A band-filling lower bound for the Hubbard model on the zigzag ladder at n = 1

Spin-½ electrons move on an infinite one-dimensional lattice. The bonds are of two types:
  α (first neighbours): j–(j+1), with t = 1
  β (second neighbours): j–(j+2), with t = 0.5
Each site has four bonds.

  H = −Σ_bonds t T_ij + Σ_sites U d_i,

with T_ij = Σ_σ (c†_iσ c_jσ + h.c.), n_i = n_i↑ + n_i↓ and d_i = n_i↑ n_i↓. Here U = 2. There is n = 1 electron per site, and e is the ground-state energy per site. How well does Pauli's principle for the Hubbard operators bound e?

Bounds are rounded outwards (lower ones down, upper ones up). Gaps and percentages come from the printed numbers.

All sites are equivalent, so a ground state averaged over lattice symmetries and spin rotations has ⟨n_iσ⟩ = 1/2. Split c_σ into ξ_σ = c_σ(1 − n_−σ) and η_σ = c_σ n_−σ. Their mean anticommutators are 1/2 and 1/2, with no cross term. On a site Σ_σ η†η = 2d and ξ†η = 0, so for any μ and λ, H − μN is a quadratic form in (ξ, η). Each level ε of the hopping matrix gives it the block [[ε − μ, ε − λ], [ε − λ, ε − μ + 1]]. Since 0 ≤ A†A ≤ {A, A†} for any sum A of these operators, the matching block of occupations lies between 0 and diag(1/2, 1/2). Its least energy f is the sum of the negative eigenvalues of that diagonal matrix times the form's block. They solve E² − τE + D = 0, with τ the product's trace and D its determinant. With both spins,
  e ≥ μ + 2 avg f(ε),
where avg is the mean over the levels.

The band is ε = −2 cos k − cos 2k. Let w sum the products of t over the walks of j steps from the origin to each site. By j:
    1: 1 on (−1), (1); 0.5 on (−2), (2). Σw² = 2.5.
    2: 2.5 on (0); 1 on (−3), (−2), (−1), (1), (2), (3); 0.25 on (−4), (4). Σw² = 12.375.
    3: 4.5 on (−1), (1); 3.375 on (−2), (2); 3 on (0); 1.75 on (−3), (3); 1.5 on (−4), (4); 0.75 on (−5), (5); 0.125 on (−6), (6). Σw² = 84.0625.
    4: 12.375 on (0); 9.5 on (−1), (1); 8.5 on (−2), (2); 7.5 on (−3), (3); 4.25 on (−4), (4); 2.5 on (−5), (5); 1.5 on (−6), (6); 0.5 on (−7), (7); 0.0625 on (−8), (8). Σw² = 82467/128.
    5: 29.375 on (−1), (1); 27.5 on (0); 25.3125 on (−2), (2); 18.75 on (−3), (3); 15 on (−4), (4); 9.75 on (−5), (5); 5.15625 on (−6), (6); 2.8125 on (−7), (7); 1.25 on (−8), (8); 0.3125 on (−9), (9); 0.03125 on (−10), (10). Σw² ≈ 5179.0.
The moment M_j = avg ε^j is (−1)^j w at the start, and M_2j = Σw². These and longer walks give M_1 = 0, M_2 = 2.5, M_3 = −3, M_4 = 12.375, M_5 = −27.5, M_6 = 84.0625, M_7 = −223.125 and M_8 = 82467/128. Numbers marked ≈ are rounded from exact fractions, which the later steps use.

A site's |t| add up to 3, so x = ε/3 lies in [−1, 1], and any polynomial p(x) ≤ f there gives a bound. It suffices that p ≤ 0, p ≤ τ and p² − τp + D ≥ 0, which exact root isolation confirms. The mean of x^j is M_j/3^j, shown rounded where it is long.
  μ = 0.5, λ = 0: τ = ε, D = −0.0625, p = −1.358x² + 1.5x − 0.452, and 0.5 + 2(−0.452 − 1.358 × 5/18) gives e ≥ −1.1585.
  μ = 1.1, λ = 0.7: τ = ε − 0.6, D = 0.05ε − 0.095, p = −0.715x⁴ − 1.638x³ − 1.296x² + 2.554x − 0.746, and 1.1 + 2(−0.746 − 1.296 × 5/18 − 1.638 × (−1/9) − 0.715 × 11/72) gives e ≥ −0.9665.
  μ = 1.1, λ = 0.7: τ = ε − 0.6, D = 0.05ε − 0.095, p = 0.92x⁶ + 1.427x⁵ − 0.62x⁴ − 2.204x³ − 1.397x² + 2.61x − 0.737, and 1.1 + 2(−0.737 − 1.397 × 5/18 − 2.204 × (−1/9) − 0.62 × 11/72 + 1.427 × (−55/486) + 0.92 × 0.11531) gives e ≥ −0.9606.
For the last, with each entry rounded from its exact value:
ε | τ | D | roots | f | p
−3 | −3.600 | −0.245 | −3.667, 0.067 | −3.667 | −3.667
−2.25 | −2.850 | −0.208 | −2.921, 0.071 | −2.921 | −2.922
−1.5 | −2.100 | −0.170 | −2.178, 0.078 | −2.178 | −2.185
−0.75 | −1.350 | −0.133 | −1.442, 0.092 | −1.442 | −1.446
0 | −0.600 | −0.095 | −0.730, 0.130 | −0.730 | −0.737
0.75 | 0.150 | −0.058 | −0.176, 0.326 | −0.176 | −0.207
1.5 | 0.900 | −0.020 | −0.022, 0.922 | −0.022 | −0.037
2.25 | 1.650 | 0.018 | 0.011, 1.639 | 0 | −0.189
3 | 2.400 | 0.055 | 0.023, 2.377 | 0 | −0.001

Upper bounds come from trial states. Uncorrelated sites, filled at random so as to minimize just the on-site terms, have energy 0. A Hartree–Fock state in a doubled cell (local spins up to 0.17, hardly any net spin) gives e ≤ −0.7825. Matrix-product states of bond dimension 16, 40 and 100 give e ≤ −0.8440, −0.8475 and −0.8480. A gap is the distance from a lower bound to −0.8480, relative to the energy 0.8480 gained over the uncorrelated sites.

Higher degrees use longer walks:
highest degree allowed | μ | λ | lower bound | gap | seconds
2 | 0.5 | 0 | −1.1585 | 37% | 0.1
4 | 1.1 | 0.7 | −0.9665 | 14% | 0.1
6 | 1.1 | 0.7 | −0.9606 | 13% | 0.2
8 | 1.07 | 0.61 | −0.9517 | 12% | 0.2
12 | 1.12 | 0.64 | −0.9453 | 11% | 0.3
16 | 1.1 | 0.64 | −0.9448 | 11% | 0.6
24 | 1.09 | 0.64 | −0.9444 | 11% | 1

Bounding the two parts of H separately gives −1.2794 for the free band (at degree 24) and 0 for the on-site term, a gap of 51%. The table's last row closes 78% of that. With λ = μ, so that no multiple of ξ†η = 0 is added to H − μ Σ c†c, degree 24 gives −1.0770 in place of −0.9444.

Anderson's bound instead spreads one cell of H − μN over equivalent terms of an operator h on the sites 0 1 2 3 4 5, numbered from 1, and takes its lowest level over all particle numbers. The best weights, at μ = 1.94, round to
  h = −0.17(T_12 + T_56)/2 − 0.5(T_23 + T_45)/2 − 0.33 T_34 − 0.14(T_13 + T_46)/2 − 0.36(T_24 + T_35)/2 + 0.07(d_1 + d_6)/2 + 0.67(d_2 + d_5)/2 + 1.26(d_3 + d_4)/2 − 0.04(n_1 + n_6)/2 − 0.62(n_2 + n_5)/2 − 1.28(n_3 + n_4)/2.
With 0, 1, 2, … electrons the lowest levels are about 0.00, −1.19, −2.22, −2.55, −2.815, −2.836, −2.847, −2.837, −2.805, −2.72, −2.54, −2.22, −1.88. The proved minimum gives e ≥ −2.8472 + 1.94 = −0.9072.
Below, n varies, and new upper bounds are from mean-field states.
n | separate parts | degree 24 | cluster | upper bound
1/4 | −0.7138 | −0.7050 | −0.7286 | −0.6810
1/2 | −1.2212 | −1.1442 | −1.1885 | −1.0936
3/4 | −1.4045 | −1.2013 | −1.2495 | −1.1201
1 | −1.2794 | −0.9444 | −0.9072 | −0.8480
The cluster beats the degree-24 bound at n = 1.

Result: −0.9072 ≤ e ≤ −0.8480, a gap of 7.0%. The lower bound comes from the cluster, as worked above. The best mean-field energy found, −0.7825, is too high by 0.0655 to 0.1247.